Anticommutation bounds for the Kitaev–Heisenberg model on an 8-site fragment of the kagome lattice

With Pauli matrices X, Y, Z on 8 sites, H is the sum of
2XᵢXⱼ − YᵢYⱼ − ZᵢZⱼ on i–j = 3–5, 4–8, 6–7
−XᵢXⱼ + 2YᵢYⱼ − ZᵢZⱼ on i–j = 1–3, 2–4, 5–6, 7–8
−XᵢXⱼ − YᵢYⱼ + 2ZᵢZⱼ on i–j = 1–2, 3–6, 4–7
Bound its lowest eigenvalue E₀.

Bounds, including those on the stars' eigenvalues, are rounded outwards (lower ones down, upper ones up). Percentages come from the printed bounds.

The 30 terms alone give E₀ ≥ −10×2 − 20×1 = −40. If strings P anticommute in pairs, (Σ cP)² = Σ c². Split H into such groups, and add up their minima:
  2X₃X₅ + 2Y₁Y₃ ≥ −√8
  −Y₃Y₅ − Z₅Z₆ − X₃X₆ ≥ −√3
  −Z₃Z₅ − X₁X₃ ≥ −√2
  2X₄X₈ + 2Y₇Y₈ + 2Z₄Z₇ ≥ −√12
  −Y₄Y₈ − X₂X₄ ≥ −√2
  −Z₄Z₈ − X₇X₈ − Y₄Y₇ ≥ −√3
  2X₆X₇ + 2Y₅Y₆ + 2Z₃Z₆ ≥ −√12
  −Y₆Y₇ − Z₇Z₈ − X₄X₇ ≥ −√3
  −Z₆Z₇ − X₅X₆ − Y₃Y₆ ≥ −√3
  −Z₁Z₃ − Y₁Y₂ ≥ −√2
  2Y₂Y₄ + 2Z₁Z₂ ≥ −√8
  −Z₂Z₄ − X₁X₂ ≥ −√2
So E₀ ≥ −2×√8 − 4×√3 − 4×√2 − 2×√12 ≥ −25.171.

Halving some terms between two groups does better:
  2X₃X₅ + 2Y₅Y₆ + 2Z₃Z₆ ≥ −√12
  −Y₃Y₅ − Z₅Z₆ − X₃X₆ ≥ −√3
  −Z₃Z₅ − X₁X₃ − 0.5Y₃Y₆ ≥ −1.5
  2X₄X₈ + 2Y₂Y₄ + Z₄Z₇ ≥ −3
  −Y₄Y₈ − Z₂Z₄ − 0.5X₄X₇ ≥ −1.5
  −Z₄Z₈ − X₇X₈ − Y₄Y₇ ≥ −√3
  2X₆X₇ + 2Y₇Y₈ + Z₄Z₇ ≥ −3
  −Y₆Y₇ − Z₇Z₈ − 0.5X₄X₇ ≥ −1.5
  −Z₆Z₇ − X₅X₆ − 0.5Y₃Y₆ ≥ −1.5
  2Y₁Y₃ + 2Z₁Z₂ ≥ −√8
  −Z₁Z₃ − X₁X₂ ≥ −√2
  −X₂X₄ − Y₁Y₂ ≥ −√2
So E₀ ≥ −√12 − 2×√3 − 4×1.5 − 2×3 − √8 − 2×√2 ≥ −24.586.

Or split H into stars, each with half of each of one site's bonds. Their lowest eigenvalues are at least −2.68 for {1,2,5,8} and −3.346 for {3,4,6,7}, so E₀ ≥ −24.104.

From above, take a stabilizer state with X₁X₃ = X₂X₄ = X₅X₆ = X₇X₈ = +1 and Y₁Y₃ = Y₂Y₄ = Y₅Y₆ = Y₇Y₈ = −1. Then Z₁Z₃ = −X₁X₃·Y₁Y₃ = +1, Z₂Z₄ = −X₂X₄·Y₂Y₄ = +1, Z₅Z₆ = −X₅X₆·Y₅Y₆ = +1 and Z₇Z₈ = −X₇X₈·Y₇Y₈ = +1. The other 18 terms average 0, as each anticommutes with one of these (X₃X₅ with Y₁Y₃, Y₃Y₅ with X₁X₃, Z₃Z₅ with X₁X₃, X₄X₈ with Y₂Y₄, Y₄Y₈ with X₂X₄, Z₄Z₈ with X₂X₄, X₆X₇ with Y₅Y₆, Y₆Y₇ with X₅X₆, …). So E₀ ≤ −4×2 − 8×1 = −16.

Diagonalization certifies −17.94736 ≤ E₀ ≤ −17.94735. Relative to that upper bound, the groups are 37% off, the stars 34% and the stabilizer state 11%. A moment bound minimizes ⟨H⟩ requiring only ⟨O†O⟩ ≥ 0, for O in the span of 1 and:
  the 24 single Paulis (48 moments after symmetry): E₀ ≥ −28.998, 62% off
  the 30 terms, knowing only which anticommute (Lovász): E₀ ≥ −24.401, 36% off
  the terms, with their true products (174 moments): E₀ ≥ −19.758, 10% off
  + all strings on a site or bond (375 moments): E₀ ≥ −18.590, 3.6% off
  + products of touching terms (1092 moments, 1 s): E₀ ≥ −18.014, 0.37% off
  + products of any two terms (2475 moments, 21 s): E₀ ≥ −17.94736, <0.001% off

Uncertified means of each type of term:
term | Lovász | last relaxation | a ground state
XX on 3–5, 4–8, 6–7 | −0.628 | −0.809 | −0.809
YY on 3–5, 4–8, 6–7 | 0.628 | 0.838 | 0.838
ZZ on 3–5, 4–8, 6–7 | 0.628 | 0.793 | 0.793
XX on 1–3, 2–4, 5–6, … | 0.656 | 0.275 | 0.275
YY on 1–3, 2–4, 5–6, … | −0.656 | −0.414 | −0.414
ZZ on 1–3, 2–4, 5–6, … | 0.656 | 0.226 | 0.226
XX on 1–2, 3–6, 4–7 | 0.531 | 0.215 | 0.215
YY on 1–2, 3–6, 4–7 | 0.531 | 0.126 | 0.126
ZZ on 1–2, 3–6, 4–7 | −0.531 | −0.310 | −0.310